Squares of differential operators for a quartic dispersion

(a) On the line, with p = −i d/dx, let H = p⁴ + (1/2)px²p + p² + x⁴ − 6x². Enclose E₀, the infimum of ⟨H⟩.
(b) As in (a), with H = p⁴ + (1/2)px²p + 2p² + x⁴ − 6x².
(c) As in (a), with H = p⁴ + (1/2)px²p + 4p² + x⁴ − 6x².

Bounds are rounded outwards (lower ones down, upper ones up). Gaps and percentages come from the rounded numbers as printed.

(a) H is real, so take ψ real. Products are reduced by parts: ∫fψψ′ = −½∫f′ψ², ∫fψ′ψ″ = −½∫f′ψ′² and ∫fψψ″ = ∫(½f″ψ² − fψ′²).

The squares
  ‖ψ″ − (1/4)x²ψ + (13/16)ψ‖² = ⟨p⁴ + (1/2)px²p − (13/8)p² + (1/16)x⁴ − (13/32)x² + 41/256⟩
  (15/16)‖x²ψ − (61/20)ψ‖² = ⟨(15/16)x⁴ − (183/32)x² + 11163/1280⟩
  (21/8)‖ψ′ + (4/21)xψ‖² = ⟨(21/8)p² + (2/21)x² − 1/2⟩
  (5/168)‖xψ‖² = ⟨(5/168)x²⟩
add up to ⟨H + 1341/160⟩, so E₀ ≥ −1341/160 > −8.39.

Mixing xψ′ into the squares does better:
  ‖ψ″ + x²ψ + (39/25)xψ′ − (18/25)ψ‖² = ⟨p⁴ + (271/625)px²p − (3/25)p² + x⁴ − (153/25)x² + 2276/625⟩
  (83/1250)‖xψ′ + (54/83)ψ‖² = ⟨(83/1250)px²p − 783/51875⟩
  (28/25)‖ψ′ + (9/28)xψ‖² = ⟨(28/25)p² + (81/700)x² − 9/25⟩
  (3/700)‖xψ‖² = ⟨(3/700)x²⟩
These add up to ⟨H + 6778/2075⟩, so E₀ ≥ −6778/2075 > −3.27.

The state e^(−x²/4) has ⟨p⁴⟩ = 3/16, ⟨px²p⟩ = 3/4, ⟨p²⟩ = 1/4, ⟨x⁴⟩ = 3 and ⟨x²⟩ = 1, so E₀ ≤ 3/16 + 3/8 + 1/4 + 3 − 6 = −35/16 < −2.18.

The state (1 + x²/2)e^(−3x²/8) has ⟨p⁴⟩ = 15/64, ⟨px²p⟩ = 13/12, ⟨p²⟩ = 5/24, ⟨x⁴⟩ = 148/27 and ⟨x²⟩ = 14/9, so E₀ ≤ 15/64 + 13/24 + 5/24 + 148/27 − 28/3 = −4955/1728 < −2.86.

So −3.27 ≤ E₀ ≤ −2.86, a gap of 7.2% of the height above the least value of H's Weyl symbol (5.72). Numerically (uncertified) E₀ ≈ −3.029. On the same scale the lower bounds −8.39 and −3.27 miss it by 94% and 4.2%, and the upper bounds −2.18 and −2.86 by 15% and 3.0%.

(b) The squares
  ‖ψ″ − (1/4)x²ψ + (5/6)ψ‖² = ⟨p⁴ + (1/2)px²p − (5/3)p² + (1/16)x⁴ − (5/12)x² + 7/36⟩
  (15/16)‖x²ψ − (46/15)ψ‖² = ⟨(15/16)x⁴ − (23/4)x² + 529/60⟩
  (11/3)‖ψ′ + (2/11)xψ‖² = ⟨(11/3)p² + (4/33)x² − 2/3⟩
  (1/22)‖xψ‖² = ⟨(1/22)x²⟩
add up to ⟨H + 751/90⟩, so E₀ ≥ −751/90 > −8.35.

Mixing xψ′ into the squares does better:
  ‖ψ″ + x²ψ + (79/50)xψ′ − (37/50)ψ‖² = ⟨p⁴ + (1241/2500)px²p − (1/10)p² + x⁴ − (311/50)x² + 2323/625⟩
  (9/2500)‖xψ′ + (23/9)ψ‖² = ⟨(9/2500)px²p + 161/11250⟩
  (21/10)‖ψ′ + (11/35)xψ‖² = ⟨(21/10)p² + (363/1750)x² − 33/50⟩
  (11/875)‖xψ‖² = ⟨(11/875)x²⟩
These add up to ⟨H + 691/225⟩, so E₀ ≥ −691/225 > −3.08.

The state e^(−x²/4) has ⟨p⁴⟩ = 3/16, ⟨px²p⟩ = 3/4, ⟨p²⟩ = 1/4, ⟨x⁴⟩ = 3 and ⟨x²⟩ = 1, so E₀ ≤ 3/16 + 3/8 + 1/2 + 3 − 6 = −31/16 < −1.93.

The state (1 + x²/2)e^(−3x²/8) has ⟨p⁴⟩ = 15/64, ⟨px²p⟩ = 13/12, ⟨p²⟩ = 5/24, ⟨x⁴⟩ = 148/27 and ⟨x²⟩ = 14/9, so E₀ ≤ 15/64 + 13/24 + 5/12 + 148/27 − 28/3 = −4595/1728 < −2.65.

So −3.08 ≤ E₀ ≤ −2.65, a gap of 7.2% of the height above the least value of H's Weyl symbol (5.97). Numerically (uncertified) E₀ ≈ −2.781. On the same scale the lower bounds −8.35 and −3.08 miss it by 93% and 5.0%, and the upper bounds −1.93 and −2.65 by 14% and 2.2%.

(c) The squares
  ‖ψ″ − (1/4)x²ψ + (4/5)ψ‖² = ⟨p⁴ + (1/2)px²p − (8/5)p² + (1/16)x⁴ − (2/5)x² + 7/50⟩
  (15/16)‖x²ψ − (232/75)ψ‖² = ⟨(15/16)x⁴ − (29/5)x² + 3364/375⟩
  (28/5)‖ψ′ + (5/28)xψ‖² = ⟨(28/5)p² + (5/28)x² − 1⟩
  (3/140)‖xψ‖² = ⟨(3/140)x²⟩
add up to ⟨H + 6083/750⟩, so E₀ ≥ −6083/750 > −8.12.

Mixing xψ′ into the squares does better:
  ‖ψ″ + x²ψ + (79/50)xψ′ − (4/5)ψ‖² = ⟨p⁴ + (1241/2500)px²p + (1/50)p² + x⁴ − (317/50)x² + 488/125⟩
  (9/2500)‖xψ′ + (10/9)ψ‖² = ⟨(9/2500)px²p + 1/2250⟩
  (199/50)‖ψ′ + (58/199)xψ‖² = ⟨(199/50)p² + (1682/4975)x² − 29/25⟩
  (19/9950)‖xψ‖² = ⟨(19/9950)x²⟩
These add up to ⟨H + 247/90⟩, so E₀ ≥ −247/90 > −2.75.

The state e^(−x²/4) has ⟨p⁴⟩ = 3/16, ⟨px²p⟩ = 3/4, ⟨p²⟩ = 1/4, ⟨x⁴⟩ = 3 and ⟨x²⟩ = 1, so E₀ ≤ 3/16 + 3/8 + 1 + 3 − 6 = −23/16 < −1.43.

The state (1 + x²/2)e^(−3x²/8) has ⟨p⁴⟩ = 15/64, ⟨px²p⟩ = 13/12, ⟨p²⟩ = 5/24, ⟨x⁴⟩ = 148/27 and ⟨x²⟩ = 14/9, so E₀ ≤ 15/64 + 13/24 + 5/6 + 148/27 − 28/3 = −3875/1728 < −2.24.

So −2.75 ≤ E₀ ≤ −2.24, a gap of 7.9% of the height above the least value of H's Weyl symbol (6.43). Numerically (uncertified) E₀ ≈ −2.320. On the same scale the lower bounds −8.12 and −2.75 miss it by 90% and 6.7%, and the upper bounds −1.43 and −2.24 by 14% and 1.2%.